Ground-state phase diagram of the 3-state Potts model on the centred rectangular lattice

The infinite centred rectangular lattice consists of the integer points (x, y) with x + y even, with metric R² = x² + 2y². Each site has one of 3 colours s, and H = Σ J δ(sᵢ, sⱼ), counting each pair once, with couplings labelled by symmetry class.

class | R² | example | pairs per site
1 | 3 | (0,0) to (1,1) | 2
4 | 11 | (0,0) to (3,1) | 2
5 | 12 | (0,0) to (2,2) | 2

Bound the ground-state energy per site, E₀, for all real J₁, J₄ and J₅.

With spatial averages P = ⟨δ(sᵢ, sⱼ)⟩, the energy per site is E = 2J₁P₁ + 2J₄P₄ + 2J₅P₅. An inequality that holds in every state of a small cluster can be averaged over all the cluster's symmetry images. That makes it a linear constraint on these moments in any configuration, periodic or not. Below, a, b, c, … are the values on a cluster's sites, in order, and brackets give the classes of their pairs.

On the straight row a (0,0), b (1,1), c (2,2) [ab, bc in class 1; ac in 5], weights 1, −1, 1 give ⟨Σ N²⟩ = 3 − 4P₁ + 2P₅ ≥ 1, or L₁ = 1 − 2P₁ + P₅ ≥ 0. Here N is the total weight of the sites of one colour, and 3 integers with a given sum have the least Σ N² when as equal as possible.
On the triangle a (1,−1), b (0,0), c (3,1) [ab in 1; bc in 4; ac in 5], weights 1, −1, 1 give ⟨Σ N²⟩ = 3 − 2P₁ − 2P₄ + 2P₅ ≥ 1, or L₂ = 1 − P₁ − P₄ + P₅ ≥ 0.
On the sites of L₂, weights −1, 1, 1 give ⟨Σ N²⟩ = 3 − 2P₁ + 2P₄ − 2P₅ ≥ 1, or L₃ = 1 − P₁ + P₄ − P₅ ≥ 0.
On the sites of L₂, weights 1, 1, −1 give ⟨Σ N²⟩ = 3 + 2P₁ − 2P₄ − 2P₅ ≥ 1, or L₄ = 1 + P₁ − P₄ − P₅ ≥ 0.

These, with the obvious P₁ ≥ 0, P₄ ≥ 0 and P₅ ≥ 0, enclose a polytope with 7 vertices. As E is linear, its least value at a vertex bounds E₀ from below.

vertex | k with Lₖ = 0 | P₁ | P₄ | P₅ | E
I | 1, 2, 3, 4 | 1 | 1 | 1 | 2J₁ + 2J₄ + 2J₅
II | 3, 4 | 0 | 0 | 1 | 2J₅
III | 2, 4 | 0 | 1 | 0 | 2J₄
IV | – | 0 | 0 | 0 | 0
V | 1, 2 | 1/2 | 1/2 | 0 | J₁ + J₄
VI | 1, 3 | 2/3 | 0 | 1/3 | (4J₁ + 2J₅)/3
VII | 1 | 1/2 | 0 | 0 | J₁

Periodic structures realize these:
I: colour 1 everywhere.
II: colour 1 where x ≡ 0 mod 2; otherwise colour 2 (2-site cell).
III: colour 1 where x ≡ 0 mod 3; colour 2 for 2; otherwise colour 3 (3-site cell).
IV: colour 1 where y ≡ 0 mod 3; colour 2 for 1; otherwise colour 3 (3-site cell).
V: colour 1 where y ≡ 0, 1 mod 4; otherwise colour 2 (4-site cell).
VI: colour 1 where x ≡ 0, 1, 2 mod 6; otherwise colour 2 (6-site cell).
VII: colour 1 where x ≡ 0, 1 mod 6; colour 2 for 2, 3; otherwise colour 3 (6-site cell).

As all 7 are realized, the bound is always exact. A realized vertex is a ground state wherever no adjacent vertex (in brackets) is lower:
I: J₁ + J₄ ≤ 0 (II), J₁ + J₅ ≤ 0 (III), J₁ + J₄ + 2J₅ ≤ 0 (V), J₁ + 3J₄ + 2J₅ ≤ 0 (VI).
II: J₁ + J₄ ≥ 0 (I), J₄ ≥ J₅ (III), J₅ ≤ 0 (IV), J₁ ≥ J₅ (VI).
III: J₁ + J₅ ≥ 0 (I), J₅ ≥ J₄ (II), J₄ ≤ 0 (IV), J₁ ≥ J₄ (V).
IV: J₅ ≥ 0 (II), J₄ ≥ 0 (III), J₁ ≥ 0 (VII).
V: J₁ + J₄ + 2J₅ ≥ 0 (I), J₄ ≥ J₁ (III), J₄ ≤ 0 (VII).
VI: J₁ + 3J₄ + 2J₅ ≥ 0 (I), J₅ ≥ J₁ (II), J₁ + 2J₅ ≤ 0 (VII).
VII: J₁ ≤ 0 (IV), J₄ ≥ 0 (V), J₁ + 2J₅ ≥ 0 (VI).

The last table starts from the box in which each moment has its own range, and admits the Lₖ by cluster size. It counts the region's vertices and those that a structure realizes. The searches whose results were kept took under 0.01 s, with candidate clusters and inequalities already listed.

inequalities | vertices | realized | relative volume
none | 8 | 4 | 2.32
up to 3 sites | 7 | 7 | 1.00